Ground-state bootstrap of two coupled Kerr oscillators

Bosonic modes a and b have, with no cut-off on the number of quanta,
  H = a†²a² + b†²b² − 0.25(a†²b + b†a²).
Bound its lowest eigenvalue E₀ on both sides.

Bounds, including derived ones, are rounded outwards (lower ones down, upper ones up). Widths and growth factors come from the printed numbers.

H conserves a†a + 2b†b. Means are taken in a ground state, averaged over all phase rotations that fix H and complex conjugation, so they are real. The equations of motion are
  [a, H] = 2a†a² − 0.5a†b
  [b, H] = 2b†b² − 0.25a²
Stationarity, ⟨[O, H]⟩ = 0, gives
  O = b†a²: 4⟨a†b†a³⟩ − 2⟨b†²a²b⟩ + 0.25⟨a†²a²⟩ − ⟨a†b†ab⟩ + 2⟨b†a²⟩ − 0.5⟨b†b⟩ = 0
No operator lowers the ground energy, so ⟨O†[H, O]⟩ ≥ 0:
  O = a: −2⟨a†²a²⟩ + 0.5⟨b†a²⟩ ≥ 0
  O = a†: 2⟨a†²a²⟩ − 0.5⟨b†a²⟩ + 4⟨a†a⟩ ≥ 0
  O = b: −2⟨b†²b²⟩ + 0.25⟨b†a²⟩ ≥ 0
  O = b†: 2⟨b†²b²⟩ − 0.25⟨b†a²⟩ + 4⟨b†b⟩ ≥ 0
  O = a†a: ⟨b†a²⟩ ≥ 0
  O = a†b: 2⟨a†²b†a²b⟩ − 2⟨a†b†²ab²⟩ + 0.25⟨a†b†a³⟩ − 0.5⟨b†²a²b⟩ + 4⟨a†b†ab⟩ − 2⟨b†²b²⟩ + 0.25⟨b†a²⟩ ≥ 0

For a short certificate, H equals −0.064 + 0.937(b†²)(b²) + Σ v†Gv, where the positive pivots of G's Gaussian elimination show that it is a sum of squares:
  v = (b†b, 1), G = [0.063, −0.063; −0.063, 0.064], pivots ≈ 0.063, 0.0010
    v†Gv = 0.063b†²b² − 0.063b†b + 0.064
  v = (a², b), G = [1, −0.25; −0.25, 0.063], pivots ≈ 1.0, 5.0×10⁻⁴
    v†Gv = a†²a² − 0.25(a†²b + b†a²) + 0.063b†b
So E₀ ≥ −0.064.

By themselves, squares O†O with O above degree 2 add nothing, since their leading terms can't cancel. They count in the rows that impose both ⟨O†O⟩ ≥ 0 and ⟨O†[H, O]⟩ ≥ 0. The table has the least and greatest ⟨H⟩ that the constraints allow, for all O up to a degree, from exactly checked semidefinite duals. The width between them is relative to 0.0609, the best upper bound's gain over the best coherent state, whose energy is about −0.00098.

constraints | free moments | lower | upper | width | seconds
squares only | 6 | −0.06251 | none | — | 0.07
both, degree 2 | 11 | −0.06251 | −0.000007 | 1.0 | 0.2
both, degree 3 | 19 | −0.0618621785 | −0.0127 | 0.81 | 0.4
both, degree 4 | 28 | −0.0618621785 | −0.0618621784 | 1.6×10⁻⁹ | 0.6

A trial state with 30 oscillator states a mode gives E₀ ≤ −0.0618621784. With constraints left out at degree 3, and a looser tolerance that alone can cost up to 7×10⁻¹⁰, each bound's distance from the opposite end of the best interval, [−0.0618621785, −0.0618621784], grows by the factor in brackets:

restriction | lower | upper
O above degree 2 only annihilates | −0.06250 (×6.4×10⁶) | −0.0007 (×1.2)
O above degree 2 has at most one creation operator | −0.06223 (×3.7×10⁶) | −0.0007 (×1.2)
no O above degree 2 mixes modes | −0.061897 (×3.5×10⁵) | −0.0077 (×1.1)
⟨O†[H, O]⟩ ≥ 0 only to degree 2, stationarity kept | −0.0618621786 (×2.0) | −0.0007 (×1.2)
⟨O†O⟩ only to degree 2 | −0.06249 (×6.3×10⁶) | −0.0057 (×1.1)

With ⟨H⟩ at most the trial state's energy, the constraints bound other means, beside uncertified values.

mean of | certified at degree 3 | an optimum with squares only
a†a | [1.02020, 1.02021] | 0.95
b†b | [0.98989, 0.98990] | 1.00
a†²a² | [0.06061, 0.06062] | 0.063
a†b†ab | [0.98989, 0.98990] | 0.95

The best coherent state, rounded to a = −0.2 and b = 0.2, gives E₀ ≤ −0.0008. On the Fock states |1, 1⟩, |3, 0⟩,
  H = [0, −0.25√6; −0.25√6, 6],
and the vector (1, 0.1) gives E₀ ≤ −0.06185. The ratio ⟨a†²a²⟩/⟨a†a⟩² is in [0.0582, 0.0583], so the number distribution is narrower than Poisson's. The covariance of a†a and b†b is negative, in [−0.02002, −0.01998].